Two-electron density-matrix bounds for H₂GeSiH₂ with its H1–Si–Ge–H3 dihedral at 60°, (8e, 8o)

The model geometry is Cs, with these bond lengths in Å: Ge–Si 2.21; Si–H1, Si–H2 1.49; Ge–H3, Ge–H4 1.54. Angles: H1–Si–Ge 117°, H3–Ge–Si 119°. Dihedrals: H1–Si–Ge–H3 −43°, H2–Si–Ge–H3 −179°. From there the two halves turn rigidly about Ge–Si, until the dihedral H1–Si–Ge–H3 is 60°. H is the Coulomb Hamiltonian of 8 electrons in the 8 natural orbitals of a singlet CASSCF/cc-pVDZ solution, with 21 inner orbitals kept full. This finite model is defined by its integrals in double precision, and its lower bounds say nothing about the continuum.

Orbitals (main atomic weights):
1: σ(Ge–Si); Si 3s 26%, Ge 4s 25%, Ge 4p 21%
2: σ(Si–H1); H1 1s 38%, Si 3p 26%, H4 1s 12%
3: σ(Ge–H4); H4 1s 36%, Ge 4p 36%
4: mixed; Ge 4p 46%, Si 3p 45%
5: nonbonding; Ge 4p 42%, Si 3p 42%
6: σ*(Ge–Si, Ge–H4); H4 1s 32%, Ge 4s 23%, Ge 4p 20%
7: σ*(Si–H1); H1 1s 37%, Si 3p 31%
8: σ*(Ge–Si, Ge–H4); Ge 4p 37%, Si 3p 25%, non-valence 18%

The determinant Φ with occupations |22220000⟩ lies at −2366.4308 hartree. E is H's lowest singlet eigenvalue, in millihartree (mEh) from there, and −E will be called the correlation energy. How closely does each positivity condition bound E, and what does it forbid?

Energy bounds are rounded outwards (lower ones down, upper ones up). The gaps and percentages that follow come from the printed numbers, and are rounded down where marked ≥.

⟨H⟩ is linear in the one- and two-electron density matrices (the moments), so its minimum under conditions that every state obeys is a lower bound, here certified in interval arithmetic. The minimizing moments are called the optimum. With annihilators a, occupations n = a†a and their total N, ⟨B†B⟩ ≥ 0 for any linear combination B of monomials aa (D), a†a† (Q) or a†a (G). For aaa (T1) or a†aa (T2), the three-electron terms cancel in ⟨B†B + BB†⟩ ≥ 0. The moments are spin-invariant, and obey the sum rules ⟨X(N − 8)⟩ = ⟨XS_z⟩ = 0 for X = 1 or a†a. So the 8 electrons form 10 singlet and 18 triplet pairs, as do the 8 holes. The 1,108 distinct moments fill blocks of these sizes.
operators | size
D, Q, spin 0 | 36
D, Q, spin 1 | 28
G, spin 0 | 64
G, spin 1 | 64
T1, spin 1/2 | 168
T1, spin 3/2 | 56
T2, spin 1/2 | 512
T2, spin 3/2 | 224

H couples Φ by V = 86 mEh to a function with occupations |22202000⟩ that lies Δ = 22 above it, so those two alone reach about Δ/2 − √(V² + Δ²/4) = −76. Full CI (1,764 singlet functions) gives a state Ψ with the leading weights |22220000⟩ 0.551, |22202000⟩ 0.410, |12211100⟩ 0.0044, |22020200⟩ 0.0026, |20220020⟩ 0.0024, |22002200⟩ 0.0020 and occupations 1.983, 1.977, 1.973, 1.146, 0.855, 0.030, 0.023, 0.012. With such a weight, Φ may lie well above the Hartree–Fock determinant, which would make relative gaps look smaller. Ψ proves E ≤ −117.582 and is numerically exact, so a lower bound's gap to that is its own slack. Among cheaper upper bounds, CISD (153 functions) gives −102.4, CISDT (569 functions) gives −103.7 and CISDTQ (1,195 functions) gives −117.32.

In the ladder, Pauli caps each spin orbital at one electron. An eigenvalue is the least value of a condition's mean square over B with coefficients of norm 1, and the last column has those below −10⁻⁵ of the next two conditions, at each optimum.
conditions | E ≥ | gap | gap over −E | seconds | eigenvalues
D | −3643 | 3525.418 | 2998% | 0.4 | Q −3.0, G −12
D+Pauli | −2378 | 2260.418 | 1922% | 0.4 | Q −1.0, G −5.7
DQ | −452 | 334.418 | 284% | 0.6 | G −3.0, T1 −0.50
DG | −133.28 | 15.698 | 13% | 0.7 | Q −0.086, T1 −0.087
DQG | −127.92 | 10.338 | 8.8% | 0.7 | T1 −0.0091, T2 −0.013
DQG+T1 | −120.68 | 3.098 | 2.6% | 1.6 | T2 −0.0032
DQG+T2 | −117.821 | 0.239 | 0.20% | 15 | T1 −0.00006
DQG+T1+T2 | −117.815 | 0.233 | 0.20% | 17 | –

D alone lets orbital 2 [σ(Si–H1)] hold 3.89 electrons, and Pauli closes 36% of the D gap.

The D+Pauli optimum violates Q, for example on orbitals 2 [σ(Si–H1)] and 3 [σ(Ge–H4)]. For B = a†₂↑a†₃↑, B†B = (1−n₂↑)(1−n₃↑) = 1 − n₂↑ − n₃↑ + n₂↑n₃↑ has the rounded mean 0.000 in Ψ, but −0.580 in that optimum. In all, Q closes 85% of the D+Pauli gap. Imposing this inequality alone gives E ≥ −2357, or 1.1% of the gain from Q. All of Q on these 2 orbitals gives E ≥ −2319, or 3.1% of that gain.

The DQ optimum violates G, for example on orbitals 2 [σ(Si–H1)] and 8 [σ*(Ge–Si, Ge–H4)]. For B = a†₂↑a₈↓, B†B = (1−n₂↑)n₈↓ = n₈↓ − n₂↑n₈↓ has the mean 0.001 in Ψ, but −0.819 in that optimum. In all, G closes 97% of the DQ gap. Imposing this inequality alone gains next to nothing. All of G on these 2 orbitals gains next to nothing.

The DG optimum violates Q, for example on orbitals 3 [σ(Ge–H4)], 4 [mixed] and 5 [nonbonding]. Take B₁ = a†₅↑a†₅↓, B₂ = a†₄↑a†₄↓ and B₃ = a†₃↑a†₃↓.
rounded mean of | Ψ | DG
B₁†B₁ = (1−n₅↑)(1−n₅↓) = 1 − n₅↑ − n₅↓ + n₅↑n₅↓ | 0.566 | 0.556
B₂†B₂ = (1−n₄↑)(1−n₄↓) = 1 − n₄↑ − n₄↓ + n₄↑n₄↓ | 0.421 | 0.427
B₃†B₃ = (1−n₃↑)(1−n₃↓) = 1 − n₃↑ − n₃↓ + n₃↑n₃↓ | 0.008 | 0.013
B₁†B₂ = a₅↓a₅↑a†₄↑a†₄↓ = a†₄↑a†₄↓a₅↓a₅↑ | −0.487 | −0.482
B₁†B₃ = a₅↓a₅↑a†₃↑a†₃↓ = a†₃↑a†₃↓a₅↓a₅↑ | −0.001 | −0.035
B₂†B₃ = a₄↓a₄↑a†₃↑a†₃↓ = a†₃↑a†₃↓a₄↓a₄↑ | 0.001 | −0.044
For B = B₁ + B₂ + B₃, the last column gives ⟨B†B⟩ = 0.556 + 0.427 + 0.013 − 2×0.482 − 2×0.035 − 2×0.044 = −0.126, against 0.021 in Ψ. In all, Q closes 34% of the DG gap. Imposing this 3×3 block alone gives E ≥ −132.97, or 5.8% of the gain from Q. All of Q on these 3 orbitals gives E ≥ −132.88, or 7.5% of that gain.

The DQG optimum violates T1, for example on orbitals 2 [σ(Si–H1)], 3 [σ(Ge–H4)], 5 [nonbonding] and 7 [σ*(Si–H1)]. Take B₁ = a₇↑a₅↑a₃↑ and B₂ = a₇↑a₅↑a₂↑ (braces are anticommutators).
rounded mean of | Ψ | DQG
{B₁†, B₁} = n₃↑n₅↑n₇↑ + (1−n₃↑)(1−n₅↑)(1−n₇↑) = 1 − n₃↑ − n₅↑ − n₇↑ + n₃↑n₅↑ + n₃↑n₇↑ + n₅↑n₇↑ | 0.0086 | 0.0050
{B₂†, B₂} = n₂↑n₅↑n₇↑ + (1−n₂↑)(1−n₅↑)(1−n₇↑) | 0.0032 | 0.0005
{B₁†, B₂} = [n₅↑n₇↑ − (1−n₅↑)(1−n₇↑)]a†₃↑a₂↑ = −(1 − n₅↑ − n₇↑)a†₃↑a₂↑ | 0.0033 | 0.0032
In the last column the cross term's size exceeds the Cauchy–Schwarz limit √(0.0050×0.0005) = 0.0016. For B = B₁ − 2B₂, ⟨B†B + BB†⟩ = 0.0050 + 4×0.0005 − 4×0.0032 = −0.0058, against 0.0082 in Ψ. In all, T1 closes 70% of the DQG gap. Imposing this 2×2 block alone gains next to nothing. All of T1 on these 4 orbitals gives E ≥ −127.89, or 0.4% of the gain from T1.

The DQG optimum violates T2, for example on orbitals 4 [mixed], 5 [nonbonding] and 7 [σ*(Si–H1)]. Take B₁ = a†₇↓a₇↑a₅↑ and B₂ = a†₇↓a₇↑a₄↑.
rounded mean of | Ψ | DQG
{B₁†, B₁} = n₅↑n₇↑(1−n₇↓) + (1−n₅↑)(1−n₇↑)n₇↓ = n₇↓ + n₅↑n₇↑ − n₅↑n₇↓ − n₇↑n₇↓ | 0.0025 | 0.0011
{B₂†, B₂} = n₄↑n₇↑(1−n₇↓) + (1−n₄↑)(1−n₇↑)n₇↓ | 0.0030 | 0.0007
{B₁†, B₂} = [n₇↑(1−n₇↓) − (1−n₇↑)n₇↓]a†₅↑a₄↑ = (n₇↑ − n₇↓)a†₅↑a₄↑ | −0.0002 | 0.0017
In the last column the cross term's size exceeds the Cauchy–Schwarz limit √(0.0011×0.0007) = 0.0009. For B = B₁ − B₂, ⟨B†B + BB†⟩ = 0.0011 + 0.0007 − 2×0.0017 = −0.0016, against 0.0059 in Ψ. In all, T2 closes 98% of the DQG gap. Imposing this 2×2 block alone gains next to nothing. All of T2 on these 3 orbitals gives E ≥ −127.90, or 0.2% of the gain from T2.

T2 closes 92% of the DQG+T1 gap. Its eigenvalue −0.0032 at that optimum belongs to B = 0.27 n₆↑a₃↑ + 0.23 n₆↓a₃↑ − 0.20 a†₂↓a₃↓a₃↑ − 0.19 a†₄↑a₆↑a₃↑ + 0.19 a†₃↓a₃↑a₂↓ + …

The optima's moments, here and above, are uncertified. In this selection, n with no arrow counts both spins, and S is an orbital's spin.
rounded mean of | Ψ | DQG+T1+T2 | DQG+T1 | DQG | DQ
n₁ | 1.983 | 1.983 | 1.982 | 1.977 | 1.000
n₂ | 1.977 | 1.976 | 1.974 | 1.971 | 1.000
n₃ | 1.973 | 1.973 | 1.969 | 1.968 | 1.000
n₄ | 1.146 | 1.145 | 1.151 | 1.145 | 1.000
n₅ | 0.855 | 0.856 | 0.853 | 0.859 | 1.000
n₆ | 0.030 | 0.031 | 0.033 | 0.034 | 1.000
n₇ | 0.023 | 0.024 | 0.024 | 0.028 | 1.000
n₈ | 0.012 | 0.013 | 0.014 | 0.018 | 1.000
a†₅↑a†₅↓a₄↓a₄↑ | −0.487 | −0.487 | −0.485 | −0.487 | −0.796
a†₆↑a†₆↓a₃↓a₃↑ | −0.068 | −0.068 | −0.068 | −0.074 | −0.559
a†₇↑a†₇↓a₂↓a₂↑ | −0.065 | −0.065 | −0.065 | −0.070 | −0.077
S₂·S₃ | −0.005 | −0.005 | −0.004 | −0.004 | −0.083
S₁·S₄ | −0.004 | −0.004 | −0.004 | −0.006 | 0.167

So −117.815 ≤ E ≤ −117.582. CISD provably holds at least 102.4/127.92 ≥ 80.0% of the correlation energy by DQG, and 102.4/117.815 ≥ 86.9% by DQG+T1+T2.